From D towards DQG, one inequality at a time: H₂CCHNH with its N–C1–C2–H3 dihedral at 90°, (5e, 4o)

The model geometry is planar Cs, with these bond lengths in Å: C1–N 1.31; C1–C2 1.40; N–H1 1.02; C1–H2 1.10; C2–H3 1.09; C2–H4 1.09. Angles: N–C1–C2 127°, H2–C1–C2 117°, H3–C2–C1 121°, H4–C2–C1 121°, H1–N–C1 110°. Dihedrals: N–C1–C2–H3 180°, H1–N–C1–C2 0°. From there the two halves turn rigidly about C1–C2, until the dihedral N–C1–C2–H3 is 90°. H is the Coulomb Hamiltonian of 5 electrons in the 4 natural orbitals of a doublet CASSCF/cc-pVDZ solution, with 9 inner orbitals kept full. This finite model is defined by its integrals in double precision, and its lower bounds say nothing about the continuum.

Orbitals (main atomic weights):
1: on N; N 2p 48%, N 2s 35%
2: π(C1–N); N 2p 55%, C1 2p 43%
3: C2 2p
4: π*(C1–N); C1 2p 52%, N 2p 45%

The determinant Φ with occupations |2210⟩ and unpaired spins up lies at −132.4370 hartree. E is H's lowest doublet eigenvalue, in millihartree (mEh) from there, and −E will be called the correlation energy. Starting from the D lower bound, how much does each short violated inequality of type Q or G buy?

Energy bounds are rounded outwards (lower ones down, upper ones up). The gaps and percentages that follow come from the printed numbers.

⟨H⟩ is linear in the one- and two-electron density matrices (the moments), so its minimum under conditions that every state obeys is a lower bound, here certified in interval arithmetic. The minimizing moments are called the optimum. With annihilators a, occupations n = a†a and their total N, ⟨B†B⟩ ≥ 0 for any linear combination B of monomials aa (D), a†a† (Q) or a†a (G). With S_z = S = 1/2, the sum rules are ⟨X(N↑ − 3)⟩ = ⟨X(N↓ − 2)⟩ = ⟨XS₊⟩ = 0 for X = 1 or a†a.

Full CI (20 doublet functions) gives a state Ψ with the leading weights |2210⟩ 0.950, |2012⟩ 0.048, |0212⟩ 0.0016, |1121⟩ 0.00039 and occupations 1.996, 1.903, 1.000, 0.100. Ψ proves E ≤ −37.8365 and is numerically exact, so a lower bound's gap to that is its own slack. D gives E ≥ −748.6, a gap of 1879% of the correlation energy, and DQG gives E ≥ −37.8400 (0.0093%, in 0.06 s). Each step below finds a few monomials that expose a violation in the last optimum, imposes the condition on all their combinations (a small block of its matrix), and minimizes again. Progress is given as a share of the way from D to DQG. Moments are uncertified, and those of the D optimum include the occupations 2.499, 0.001, 2.499, 0.001.

Step 1. The optimum violates G on orbitals 1 [on N] and 3 [C2 2p]. For B = a†₃↑a₁↓, B†B = n₁↓(1−n₃↑) = n₁↓ − n₁↓n₃↑ has the rounded mean 0.000 in Ψ, but −1.960 in that optimum. Then E ≥ −686.9, up by 61.7, and 8.7% of the way.

Step 2. The optimum violates G on orbitals 1 [on N] and 3 [C2 2p]. For B = a†₁↑a₃↓, B†B = (1−n₁↑)n₃↓ = n₃↓ − n₁↑n₃↓ has the rounded mean 0.000 in Ψ, but −1.950 in that optimum. Then E ≥ −586.1, up by 100.8, and 23% of the way.

Step 3. The optimum violates G on orbitals 1 [on N] and 2 [π(C1–N)]. For B = a†₁↑a₂↓, B†B = (1−n₁↑)n₂↓ = n₂↓ − n₁↑n₂↓ has the mean 0.002 in Ψ, but −1.466 in that optimum. Then E ≥ −518.7, up by 67.4, and 32% of the way.

Step 4. The optimum violates G on orbitals 1 [on N], 2 [π(C1–N)] and 3 [C2 2p]. Take B₁ = a†₃↑a₂↑ and B₂ = a†₁↑a₂↑.
rounded mean of | Ψ | after step 3
B₁†B₁ = n₂↑(1−n₃↑) = n₂↑ − n₂↑n₃↑ | 0.000 | 0.181
B₂†B₂ = (1−n₁↑)n₂↑ = n₂↑ − n₁↑n₂↑ | 0.002 | −0.181
B₁†B₂ = −n₂↑a†₁↑a₃↑ | 0.000 | 0.742
The last column's −0.181 for B₂ is already impossible, and the cross term makes it worse. For B = B₁ − B₂, ⟨B†B⟩ = 0.181 − 0.181 − 2×0.742 = −1.484, against 0.002 in Ψ. Then E ≥ −512.0, up by 6.7, and 33% of the way.

Step 5. The optimum violates Q on orbital 3 [C2 2p]. For B = a†₃↑a†₃↓, B†B = (1−n₃↑)(1−n₃↓) = 1 − n₃↑ − n₃↓ + n₃↑n₃↓ has the rounded mean 0.000 in Ψ, but −0.537 in that optimum. Then E ≥ −464.7, up by 47.3, and 40% of the way.

Step 6. The optimum violates G on orbitals 1 [on N], 2 [π(C1–N)] and 3 [C2 2p]. Take B₁ = a†₂↓a₃↑ and B₂ = a†₁↓a₂↑.
rounded mean of | Ψ | after step 5
B₁†B₁ = (1−n₂↓)n₃↑ = n₃↑ − n₂↓n₃↑ | 0.048 | 0.277
B₂†B₂ = (1−n₁↓)n₂↑ = n₂↑ − n₁↓n₂↑ | 0.002 | −0.021
B₁†B₂ = a†₃↑a₂↓a†₁↓a₂↑ = a†₁↓a†₃↑a₂↓a₂↑ | 0.000 | −0.801
The last column's −0.021 for B₂ is already impossible, and the cross term makes it worse. For B = B₁ + B₂, ⟨B†B⟩ = 0.277 − 0.021 − 2×0.801 = −1.346, against 0.050 in Ψ. Then E ≥ −461.1, up by 3.6, and 40% of the way.

Step 7. The optimum violates G on orbitals 1 [on N], 2 [π(C1–N)] and 4 [π*(C1–N)]. Take B₁ = a†₁↑a₄↑ and B₂ = a†₁↑a₂↑.
rounded mean of | Ψ | after step 6
B₁†B₁ = (1−n₁↑)n₄↑ = n₄↑ − n₁↑n₄↑ | 0.002 | 0.023
B₂†B₂ = (1−n₁↑)n₂↑ = n₂↑ − n₁↑n₂↑ | 0.002 | 0.001
B₁†B₂ = (1 − n₁↑)a†₄↑a₂↑ | 0.000 | −0.584
In the last column the cross term's size exceeds the Cauchy–Schwarz limit √(0.023×0.001) = 0.005. For B = B₁ + B₂, ⟨B†B⟩ = 0.023 + 0.001 − 2×0.584 = −1.144, against 0.004 in Ψ. Then E ≥ −440.7, up by 20.4, and 43% of the way.

Step 8. The optimum violates Q on orbitals 1 [on N], 2 [π(C1–N)] and 4 [π*(C1–N)]. Take B₁ = a†₁↓a†₂↑ and B₂ = a†₁↓a†₄↑.
rounded mean of | Ψ | after step 7
B₁†B₁ = (1−n₁↓)(1−n₂↑) = 1 − n₁↓ − n₂↑ + n₁↓n₂↑ | 0.000 | 0.056
B₂†B₂ = (1−n₁↓)(1−n₄↑) = 1 − n₁↓ − n₄↑ + n₁↓n₄↑ | 0.000 | −0.016
B₁†B₂ = −(1 − n₁↓)a†₄↑a₂↑ | 0.000 | 0.643
The last column's −0.016 for B₂ is already impossible, and the cross term makes it worse. For B = B₁ − B₂, ⟨B†B⟩ = 0.056 − 0.016 − 2×0.643 = −1.246, against 0.000 in Ψ. Then E ≥ −410.3, up by 30.4, and 48% of the way.

Step 9. The optimum violates G on orbitals 1 [on N], 2 [π(C1–N)] and 3 [C2 2p]. Take B₁ = a†₁↑a₂↓ and B₂ = a†₃↑a₂↓.
rounded mean of | Ψ | after step 8
B₁†B₁ = (1−n₁↑)n₂↓ = n₂↓ − n₁↑n₂↓ | 0.002 | 0.000
B₂†B₂ = n₂↓(1−n₃↑) = n₂↓ − n₂↓n₃↑ | 0.000 | −0.008
B₁†B₂ = −n₂↓a†₃↑a₁↑ | 0.000 | −0.709
The last column's −0.008 for B₂ is already impossible, and the cross term makes it worse. For B = B₁ + B₂, ⟨B†B⟩ = 0.000 − 0.008 − 2×0.709 = −1.426, against 0.002 in Ψ. Then E ≥ −402.7, up by 7.6, and 49% of the way.

Step 10. The optimum violates G on orbitals 1 [on N], 2 [π(C1–N)], 3 [C2 2p] and 4 [π*(C1–N)]. Take B₁ = a†₃↑a₄↑ and B₂ = a†₂↑a₁↑.
rounded mean of | Ψ | after step 9
B₁†B₁ = (1−n₃↑)n₄↑ = n₄↑ − n₃↑n₄↑ | 0.000 | 0.374
B₂†B₂ = n₁↑(1−n₂↑) = n₁↑ − n₁↑n₂↑ | 0.048 | 0.114
B₁†B₂ = a†₄↑a₃↑a†₂↑a₁↑ = a†₂↑a†₄↑a₃↑a₁↑ | 0.000 | 0.833
In the last column the cross term's size exceeds the Cauchy–Schwarz limit √(0.374×0.114) = 0.206. For B = B₁ − B₂, ⟨B†B⟩ = 0.374 + 0.114 − 2×0.833 = −1.178, against 0.048 in Ψ. Then E ≥ −401.9, up by 0.8, and 49% of the way.

Some later steps, taken in the same way:
step | type | the block's lowest eigenvalue | E ≥ | of the way | gap over −E
15 | Q | −0.33 | −185.2 | 79% | 389%
20 | Q | −0.28 | −145.5 | 85% | 285%
30 | Q | −0.19 | −98.1 | 92% | 159%
40 | Q | −0.12 | −65.4 | 96% | 73%

At step 10, withdrawing the block of step 1, 2, 3, 4, 5, 6, 7, 8, 9 or 10 would cost 0.5, 45.8, under 0.1, 1.6, 23.8, under 0.1, 18.6, 28.0, 7.7 or 0.8 mEh. After step 40, the whole matrices still have an eigenvalue of −0.15 in Q and −0.28 in G.